Particular solutions in a convex quadrilateral

The vertices are A(1, 0), B(4, 1), C(3, 2) and D(0, 1), anticlockwise. Enclose the lowest eigenvalues of the continuum −∇² with hard walls.

Bounds are rounded outwards (lower ones down, upper ones up), and the relative error ε is rounded up.

In polar coordinates about a corner, with θ = 0 on the next side and continuous across the polygon, write [ν] = J_ν(2.67r) sin νθ. If ν is a multiple of 180°/angle, this vanishes on both adjacent sides. The sum u of the terms below solves −∇²u = 2.67²u exactly, and is fitted to be small on the walls. Every fit starts from an accurate finite-element estimate of the level.

corner | angle | terms | r, θ at (2, 1) | value there
A | 116.57° | 0.9[1.544] + 1.13[3.088] + 1.8[4.633] − 0.01[6.177] | 1.414, 26.6° | 0.8460
B | 63.43° | −0.92[2.838] + 0.82[5.675] | 2.000, 45.0° | −0.3488
C | 116.57° | 0.91[1.544] + 1.13[3.088] + 1.78[4.633] | 1.414, 26.6° | 0.8454
D | 63.43° | −0.91[2.838] + 0.81[5.675] | 2.000, 45.0° | −0.3448

side | u at its midpoint, corner by corner | proved bound on its size along the side
AB | −0.099 + 0.100 = 0.001 | 0.028
BC | 0.017 − 0.007 = 0.010 | 0.028
CD | −0.104 + 0.101 = −0.003 | 0.025
DA | −0.007 + 0.018 = 0.011 | 0.028

On the disc of radius 0.6 about (2, 1), the angular mean of u is 0.998 J₀(2.67r), whose square integrates to 0.998²π×0.6²(J₀² + J₁²), with J₀ = 0.454 and J₁ = 0.570 at the rim. So ‖u‖ ≥ 0.773. Then ε = (wall maximum)√area/‖u‖ ≤ 0.028√4/0.773 ≤ 0.073, and Moler–Payne puts a level between 2.67²/(1 ± ε), in [6.64, 7.70]. It is λ₁, since finite elements prove λ₂ ≥ 10.2. Longer sums, with the wavenumber refitted, give:

terms | relative error ε | lower | upper | time
16 | 0.025 | 7.03 | 7.40 | 0.2 s
24 | 0.00063 | 7.2199 | 7.2291 | 0.2 s
32 | 1.9×10⁻⁵ | 7.22440 | 7.22468 | 0.2 s
40 | 5.5×10⁻⁷ | 7.2245365 | 7.2245446 | 0.3 s

With one corner left out and all 32 terms placed at the others, ε is 0.0063 without A (ν = 1.544), 0.0063 without C (ν = 1.544), 0.00052 without D (ν = 2.838) and 0.00042 without B (ν = 2.838).

Higher levels are enclosed in the same way, and numbered by finite-element bounds on their neighbours.

level | the one before ≤ | the next ≥ | ε, 40 terms | enclosure
2 | 7.23 | 15.3 | 2.4×10⁻⁶ | 10.365431 to 10.365482
3 | 10.4 | 21.9 | 1.3×10⁻⁵ | 15.49367 to 15.49409
4 | 15.5 | 25.3 | 3.7×10⁻⁵ | 22.3276 to 22.3293